Sturm sequences for a spin 4 with anisotropy in a tilted field

A spin 4 has H = D(Sᶻ)² + bSᶻ − 2hSˣ. Enclose the two lowest levels E₀ and E₁ for
  (a) D = −2, b = −1, h = 2
  (b) D = −2, b = 8, h = 1
  (c) D = −1, b = 1, h = 2
  (d) D = −2, b = 1, h = 2

Bounds are rounded outwards (lower ones down, upper ones up), and square roots are rounded up. Percentages come from the rounded numbers as printed, and are rounded up.

(a) In the states with Sᶻ = k − 4, for k = 0 to 8, H is tridiagonal, and the squared element from k to k + 1 is cₖ = h²(k + 1)(8 − k). The diagonal is d = (−28, −15, −6, −1, 0, −3, −10, −21, −36), and c = (32, 56, 72, 80, 80, 72, 56, 32). With √c ≤ (5.7, 7.5, 8.5, 9, 9, 8.5, 7.5, 5.7), Gershgorin gives E₀ ≥ −41.7. Gaussian elimination writes H − E as a sum of squares, weighted by the pivots q₀ = d₀ − E and qₖ₊₁ = dₖ₊₁ − E − cₖ/qₖ. By Sylvester's law of inertia, as many are negative as there are levels below E. They are exact fractions, shown rounded:
E | pivots (rounded) | levels below E
−38.2 | 10.20, 20.06, 29.41, 34.75, 35.90, 32.97, 26.02, 15.05, 0.07 | 0
−38.1 | 10.10, 19.93, 29.29, 34.64, 35.79, 32.86, 25.91, 14.94, −0.04 | 1
−30.5 | 2.50, 2.70, 3.76, 10.35, 22.77, 23.99, 17.50, 6.30, −10.58 | 1
−30.4 | 2.40, 2.07, −2.70, 56.10, 28.97, 24.64, 17.48, 6.20, −10.76 | 2
So −38.2 < E₀ < −38.1 and −30.5 < E₁ < −30.4. E₁ − E₀ is 7.7 to within 1.3%.

(b) The diagonal is d = (−64, −42, −24, −10, 0, 6, 8, 6, 0), and c = (8, 14, 18, 20, 20, 18, 14, 8). With √c ≤ (2.9, 3.8, 4.3, 4.5, 4.5, 4.3, 3.8, 2.9), Gershgorin gives E₀ ≥ −66.9.
E | pivots (rounded) | levels below E
−64.4 | 0.40, 2.40, 34.57, 53.88, 64.03, 70.09, 72.14, 70.21, 64.29 | 0
−64.3 | 0.30, −4.37, 43.51, 53.89, 63.93, 69.99, 72.04, 70.11, 64.19 | 1
−42.5 | −21.50, 0.87, 2.45, 25.14, 41.70, 48.02, 50.13, 48.22, 42.33 | 1
−42.4 | −21.60, 0.77, 0.23, −46.92, 42.83, 47.93, 50.02, 48.12, 42.23 | 2
So −64.4 < E₀ < −64.3 and −42.5 < E₁ < −42.4. E₁ − E₀ is 21.9 to within 0.5%.

(c) The diagonal is d = (−20, −12, −6, −2, 0, 0, −2, −6, −12), and c = (32, 56, 72, 80, 80, 72, 56, 32). With √c ≤ (5.7, 7.5, 8.5, 9, 9, 8.5, 7.5, 5.7), Gershgorin gives E₀ ≥ −25.7.
E | pivots (rounded) | levels below E
−24 | 4.00, 4.00, 4.00, 4.00, 4.00, 4.00, 4.00, 4.00, 4.00 | 0
−23.9 | 3.90, 3.69, 2.74, −4.34, 42.33, 22.01, 18.63, 14.89, 9.75 | 1
−18.2 | −1.80, 23.98, 9.86, 8.90, 9.21, 9.52, 8.63, 5.71, 0.60 | 1
−18.1 | −1.90, 22.94, 9.66, 8.65, 8.85, 9.06, 8.15, 5.23, −0.02 | 2
So −24 < E₀ < −23.9 and −18.2 < E₁ < −18.1. E₁ − E₀ is 5.8 to within 1.8%.

(d) The diagonal is d = (−36, −21, −10, −3, 0, −1, −6, −15, −28), and c = (32, 56, 72, 80, 80, 72, 56, 32). With √c ≤ (5.7, 7.5, 8.5, 9, 9, 8.5, 7.5, 5.7), Gershgorin gives E₀ ≥ −41.7.
E | pivots (rounded) | levels below E
−38.2 | 2.20, 2.65, 7.10, 25.07, 35.01, 34.91, 30.14, 21.34, 8.70 | 0
−38.1 | 2.10, 1.86, −1.98, 71.52, 36.98, 34.94, 30.04, 21.24, 8.59 | 1
−30.5 | −5.50, 15.32, 16.84, 23.23, 27.06, 26.54, 21.79, 12.93, 0.03 | 1
−30.4 | −5.60, 15.11, 16.69, 23.09, 26.93, 26.43, 21.68, 12.82, −0.10 | 2
So −38.2 < E₀ < −38.1 and −30.5 < E₁ < −30.4. E₁ − E₀ is 7.7 to within 1.3%.